Ground state of a quantum graph with one independent loop and six Dirichlet ends

The wires are AB, DF, DG, GH, GI, HK, IK, AO, BO, HO, IO, KO of length 1; AC, BE, CD, GJ, CO of length 3. On each, the Hamiltonian is −d²/dx². At an end marked O, ψ = 0. At the vertices A to K, ψ is continuous and its outgoing slopes add up to zero. Bound the lowest level λ₁.

Bounds are rounded outwards (lower ones down, upper ones up), and the tabulated energies are rounded up. Gaps come from the printed bounds.

The total length is 27, and cutting BE, DF or GJ would isolate a part from O, so rearrangement onto an interval with one free end gives λ₁ ≥ π²/2916 ≥ 0.00338.

The torsion function w solves −w″ = 1. Its vertex values, named after the vertices, obey Σ(own − neighbour's)/ℓ = Σℓ/2, summed over a vertex's wires, of lengths ℓ:

14A − 6B − 2C = 15
−6A + 14B − 2E = 15
−2A + 6C − 2D = 27
−2C + 14D − 6F − 6G = 15
−2B + 2E = 9
−2D + 2F = 1
−3D + 10G − 3H − 3I − J = 9
−2G + 6H − 2K = 3
−2G + 6I − 2K = 3
−2G + 2J = 9
−2H − 2I + 6K = 3

So (A, B, C, D, E, F, G, H, I, J, K) = (1446, 1419, 3255, 3621, 2985, 3795, 2699, 1455, 1455, 4265, 1144)/348.

wire | ℓ | w, with x from the first end | maximum | ∫w | ∫w²
AB | 1 | 241/58 + 49x/116 − x²/2 | 4.244 at x = 49/116 | 4.20 | 17.6
AC | 3 | 241/58 + 375x/116 − x²/2 | 9.353 at C | 22.51 | 176.0
BE | 3 | 473/116 + 3x − x²/2 | 8.578 at E | 21.23 | 155.7
CD | 3 | 1085/116 + 161x/87 − x²/2 | 11.07 at x = 161/87 | 31.89 | 339.6
DF | 1 | 1207/116 + x − x²/2 | 10.91 at F | 10.74 | 115.3
DG | 1 | 1207/116 − 187x/87 − x²/2 | 10.41 at D | 9.16 | 84.6
GH | 1 | 2699/348 − 535x/174 − x²/2 | 7.756 at G | 6.05 | 37.7
GI | 1 | 2699/348 − 535x/174 − x²/2 | 7.756 at G | 6.05 | 37.7
GJ | 3 | 2699/348 + 3x − x²/2 | 12.256 at J | 32.27 | 352.5
HK | 1 | 485/116 − 137x/348 − x²/2 | 4.181 at H | 3.82 | 14.6
IK | 1 | 485/116 − 137x/348 − x²/2 | 4.181 at I | 3.82 | 14.6
AO | 1 | 241/58 − 106x/29 − x²/2 | 4.155 at A | 2.16 | 6.1
BO | 1 | 473/116 − 415x/116 − x²/2 | 4.078 at B | 2.12 | 5.9
CO | 3 | 1085/116 − 563x/348 − x²/2 | 9.353 at C | 16.28 | 110.6
HO | 1 | 485/116 − 427x/116 − x²/2 | 4.181 at H | 2.17 | 6.2
IO | 1 | 485/116 − 427x/116 − x²/2 | 4.181 at I | 2.17 | 6.2
KO | 1 | 286/87 − 485x/174 − x²/2 | 3.287 at K | 1.73 | 3.9

For a positive function, the least value of −w″/w is a lower bound (Barta), so λ₁ ≥ 1/max w ≥ 0.08159. As a trial state, w gives λ₁ ≤ ∫w/∫w² ≈ 178.4/1485, at most 0.1202.

Grounding one more vertex (ψ = 0 there) gives a lowest level of at most λ₂. The new torsion function peaks at 407/34 for A, 12.13 for B, 275/26 for C, 8.242 for D, 12.21 for E, 9.345 for F, 8.372 for G, 9.645 for H, 9.645 for I, 9.630 for J and 10.80 for K. With D grounded it has A = 108/31, B = 116/31, C = 351/62, E = 511/62, F = 1/2, G = 29/10, H = 21/10, I = 21/10, J = 37/5, K = 19/10 and peaks at E, so Barta gives λ₂ ≥ 0.121.

With more digits, the energy of w is 178.379/1484.74 ≈ 0.12014, and its variance is 27/1484.74 − 0.12014² ≈ 0.00375. Temple's bound is 0.12014 − 0.00375/(0.121 − 0.12014), which leaves nothing. Each further step solves −v″ = w and replaces w by v. The table gives its energy and variance, and Temple's bound both with λ₂ ≥ 0.121 and with λ₂ ≥ 0.173, which an exact count of levels proves.

step | upper | variance | lower, with 0.121 | with 0.173 | smaller gap/upper | time so far
1 | 0.1202 | 0.00375 | no bound | 0.0491 | 59% | <1 ms
2 | 0.11535 | 0.0001276 | 0.0927 | 0.1131 | 2.0% | 3 ms
3 | 0.114431 | 4.007×10⁻⁵ | 0.10833 | 0.11374 | 0.60% | 5 ms
4 | 0.114054 | 1.7×10⁻⁵ | 0.11160 | 0.11376 | 0.26% | 7 ms

With the bound on λ₂ at 1.52 times the last energy, this converges slowly. On a wire of length ℓ, a solution of energy k² is fixed by its end values, which allows an exact count. The number of levels below k² is Σ⌊kℓ/π⌋ plus the number of negative Gaussian pivots of the vertex matrix with diagonal Σ cot kℓ and off-diagonals −1/sin kℓ.

Here every kℓ is below π, so only the pivots count.

k | pivots, A to K | count
0.3372 | 6.33, 4.89, 1.59, 5.46, 0.328, 1.17, 5.07, 6.76, 6.28, 0.152, 0.038 | 0
0.3373 | 6.33, 4.89, 1.59, 5.45, 0.327, 1.17, 5.07, 6.75, 6.27, 0.151, −0.00048 | 1

The count alone gives 0.113703 ≤ λ₁ ≤ 0.113772. The iteration's best lower bound is sharper, so in all 0.11376 ≤ λ₁ ≤ 0.113772.